The critical coupling of a confined well in five dimensions

(a) A particle in five dimensions is kept in r < 1, with ∂ψ/∂n = −2ψ at r = 1. It has H = p² − λv, with ħ = 1 and v = 1. Enclose the coupling λ₁ above which it has a negative level with angular momentum ℓ = 1.
(b) As in (a), with ℓ = 3.

Bounds are rounded outwards (lower ones down, upper ones up), and β is rounded up. Gaps and percentages come from the rounded numbers as printed.

(a) Writing ψ = rYf(r), with Y a spherical harmonic, makes f a radial function in 7 dimensions, with ∇²f = f″ + 6f′/r and weight r⁶. The wall sets f′(1) = −3f(1). Let G invert f ↦ −∇²f; here Grⁿ = ((n + 5)/3 − rⁿ⁺²)/((n + 2)(n + 7)). Then 1/λ₁ is the top eigenvalue of the positive Birman–Schwinger operator K = Gv. The trace of K is (Gv)(0) = 5/42, so λ₁ ≥ 42/5 = 8.4.

For f > 0 and g = Kf, −∇²g = vf, so Barta's inequality and the Rayleigh quotient of g give inf f/g ≤ λ₁ ≤ ∫vfg/∫vg². Integrals use ∫rⁿ = 1/(n + 7) with the weight.

With f = 1, vf = 1 and g = (1/42)h, where h = 5 − 3r².
  (5 − 3r²)(f/g − 42/5) = 126r²/5 ≥ 0
  ∫vfh = 5/7 − 1/3 = 8/21
  ∫vh² = 25/7 − 10/3 + 9/11 = 244/231
So λ₁ ≥ 42/5 = 8.4 and λ₁ ≤ 42·(8/21)/(244/231) = 924/61 < 15.148.

With f = 5 − 3r², vf = 5 − 3r² and g = (1/252)h, where h = 101 − 90r² + 21r⁴.
  (101 − 90r² + 21r⁴)(f/g − 62/5) = 38/5 + 360r² − 1302r⁴/5 = r²(360 − 1302r²/5) + 38/5 ≥ 0
  ∫vfh = 505/7 − 251/3 + 375/11 − 63/13 = 53216/3003
  ∫vh² = 10201/7 − 2020 + 1122 − 3780/13 + 147/5 = 135552/455
So λ₁ ≥ 62/5 = 12.4 and λ₁ ≤ 252·(53216/3003)/(135552/455) = 58205/3883 < 14.990.

By the trace, K's other eigenvalues are at most 5/42 − 3883/58205 ≤ 0.053 = β. This f has ∫vf² = 25/7 − 10/3 + 9/11 = 244/231, and Temple's inequality for K gives λ₁ ≥ (∫vfg − β∫vf²)/(∫vg² − β∫vfg) = (13304/189189 − 0.053·(244/231))/(2824/601965 − 0.053·(13304/189189)) > 14.869.

So 14.869 ≤ λ₁ ≤ 14.990, a gap of 0.81% of λ₁ itself. Numerically (uncertified) λ₁ ≈ 14.9787. On the same scale the lower bounds 8.400, 8.400, 12.400 and 14.869 miss it by 44%, 44%, 17% and 0.73%, and the upper bounds 15.148 and 14.990 by 1.1% and 0.075%.

(b) Writing ψ = r³Yf(r), with Y a spherical harmonic, makes f a radial function in 11 dimensions, with ∇²f = f″ + 10f′/r and weight r¹⁰. The wall sets f′(1) = −5f(1). Let G invert f ↦ −∇²f; here Grⁿ = ((n + 7)/5 − rⁿ⁺²)/((n + 2)(n + 11)). The trace of K is (Gv)(0) = 7/110, so λ₁ ≥ 110/7 > 15.71.

Integrals use ∫rⁿ = 1/(n + 11) with the weight.

With f = 1, vf = 1 and g = (1/110)h, where h = 7 − 5r².
  (7 − 5r²)(f/g − 110/7) = 550r²/7 ≥ 0
  ∫vfh = 7/11 − 5/13 = 36/143
  ∫vh² = 49/11 − 70/13 + 5/3 = 316/429
So λ₁ ≥ 110/7 > 15.71 and λ₁ ≤ 110·(36/143)/(316/429) = 2970/79 < 37.60.

With f = 7 − 5r², vf = 7 − 5r² and g = (1/2860)h, where h = 779 − 910r² + 275r⁴.
  (779 − 910r² + 275r⁴)(f/g − 128/5) = 388/5 + 8996r² − 7040r⁴ = r²(8996 − 7040r²) + 388/5 ≥ 0
  ∫vfh = 5453/11 − 10265/13 + 1295/3 − 1375/17 = 414944/7293
  ∫vh² = 606841/11 − 109060 + 83770 − 500500/17 + 75625/19 = 15691648/3553
So λ₁ ≥ 128/5 = 25.6 and λ₁ ≤ 2860·(414944/7293)/(15691648/3553) < 36.85.

So 25.60 ≤ λ₁ ≤ 36.85, a gap of 31% of λ₁ itself. Numerically (uncertified) λ₁ ≈ 36.747. On the same scale the lower bounds 15.71, 15.71 and 25.60 miss it by 57%, 57% and 30%, and the upper bounds 37.60 and 36.85 by 2.3% and 0.28%.